Interstitial ordering on the tetragonal lattice of chains, with V₁, V₂ and W

The infinite tetragonal lattice of chains consists of the integer points (x, y, z), with metric R² = 3x² + 3y² + z². Each site has an occupation n = 0 or 1, and H = Σ V nᵢnⱼ + Σ W nᵢnⱼnₖ, counting each pair once, with couplings labelled by symmetry class. The particles model guest atoms in the parallel tunnels of a framework, ignoring any lower symmetry of the host. W acts on every image of the right triangle (0,0,0), (1,0,0), (0,0,1) (8 per site).

class | R² | example | pairs per site
1 | 1 | (0,0,0) to (0,0,1) | 1
2 | 3 | (0,0,0) to (1,0,0) | 2

Bound the least energy per site E₀ at each filling θ from 0 to 1, for (V₁, V₂, W) = (6, 2, 1), (10, −1, 1), (12, 7, −2) and (−12, 1, 1).

With spatial averages θ = ⟨n⟩, P = ⟨nᵢnⱼ⟩ and T = ⟨nᵢnⱼnₖ⟩, the energy per site is E = V₁P₁ + 2V₂P₂ + 8WT. An inequality that holds in every state of a small cluster can be averaged over all the cluster's symmetry images. That makes it a linear constraint on these moments in any configuration, periodic or not. Below, a, b, c, … are the values on a cluster's sites, in order, and brackets give the classes of their pairs. Coexisting domains of two structures attain the chord between their points (θ, E). Kanamori's method proves a chord to be E₀ by writing E minus the chord as a sum of nonnegative terms.

For (6, 2, 1), E = 6P₁ + 4P₂ + 8T. A search of periodic cells suggests these structures, with moments (θ, P₁, P₂, T):
I: the empty lattice; (0, 0, 0, 0); E = 0
II: particles only where x + y + z ≡ 0 mod 2 (2-site cell); (1/2, 0, 0, 0); E = 0
III: vacancies only where 2x + 2y + z ≡ 0 mod 4 (4-site cell); (3/4, 1/2, 1/2, 1/4); E = 7
IV: the full lattice; (1, 1, 1, 1); E = 18

Chord I–II is exact, as E = 6P₁ + 4P₂ + 8T ≥ 0.
On the pair a (0,0,0), b (1,0,0) [in class 2], L₁ = ⟨(1−a)(1−b)⟩ = 1 − 2θ + P₂ ≥ 0.
On (0,0,0), (0,0,1) [in class 1], L₂ = ⟨(1−a)(1−b)⟩ = 1 − 2θ + P₁ ≥ 0.
On the rectangle a (0,0,0), b (1,0,0), c (0,0,1), d (1,0,1), add these lines, whose means follow the arrows:
  −(a + b + c + d) → −4θ
  abc + abd + acd + bcd → 4T
Over 2⁴ states the least sum is −2, so L₃ = 1 − 2θ + 2T ≥ 0.
Chord II–III is exact, as E − (28θ − 14) = 4L₁ + 6L₂ + 4L₃ ≥ 0.
On (0,0,0), (1,0,0), (0,0,1) [ac in class 1; ab in 2; abc in T], L₄ = ⟨a(1−b)(1−c)⟩ = θ − P₁ − P₂ + T ≥ 0.
Chord III–IV is exact, as E − (44θ − 26) = 12L₁ + 14L₂ + 8L₄ ≥ 0.

So at chemical potential μ the ground state has θ = 1/2 for 0 < μ < 28 and θ = 3/4 for 28 < μ < 44. A linear program at fixed θ also bounds E₀, starting from the range that the one-site moment leaves each term alone (Fréchet's inequalities). At the θ of II and III these already give E₀ ≥ 0 and 7, which they attain. The L add nothing there.

For (10, −1, 1), E = 10P₁ − 2P₂ + 8T. The candidates are:
I: θ = 0, E = 0
V: particles only where z ≡ 0 mod 2 (2-site cell); (1/2, 0, 1/2, 0); E = −1
III: θ = 3/4, E = 6
IV: θ = 1, E = 16

Chord I–V is exact, as E + 2θ = 2L₄ + 12P₁ + 6T ≥ 0.
Chord V–III is exact, as E − (28θ − 15) = 12L₂ + 3L₃ + 2L₄ ≥ 0.
Chord III–IV is exact, as E − (40θ − 24) = 6L₁ + 18L₂ + 8L₄ ≥ 0.
So θ = 1/2 for −2 < μ < 28 and θ = 3/4 for 28 < μ < 40.

For (12, 7, −2), E = 12P₁ + 14P₂ − 16T. The candidates are:
I: θ = 0, E = 0
II: θ = 1/2, E = 0
IV: θ = 1, E = 10

On (0,0,0), (1,0,0), (0,0,1) [ab in class 2; abc in T], L₅ = ⟨ab(1−c)⟩ = P₂ − T ≥ 0.
On (0,0,0), (1,0,0), (0,0,1) [ac in class 1; abc in T], L₆ = ⟨ac(1−b)⟩ = P₁ − T ≥ 0.
Chord I–II is exact, as E = 14L₅ + 2L₆ + 10P₁ ≥ 0.
Chord II–IV is exact, as E − (20θ − 10) = 10L₁ + 4L₅ + 12L₆ ≥ 0.
So θ = 1/2 for 0 < μ < 20. At θ = 1/2 the linear program's bound, with Fréchet's inequalities always kept, drops from 0 to −2 without L₅ and −1 without L₆. No other single L matters there.

For (−12, 1, 1), E = −12P₁ + 2P₂ + 8T. The candidates are:
I: θ = 0, E = 0
VI: particles only where x + y ≡ 0 mod 2 (2-site cell); (1/2, 1/2, 0, 0); E = −6
IV: θ = 1, E = −2

Chord I–VI is exact, as E + 12θ = 12L₄ + 4L₅ + 10P₂ ≥ 0.
Chord VI–IV is exact, as E − (8θ − 10) = 10L₁ + 12L₄ + 4L₅ ≥ 0.
So θ = 1/2 for −12 < μ < 8.

The searches whose results were kept took 1 s.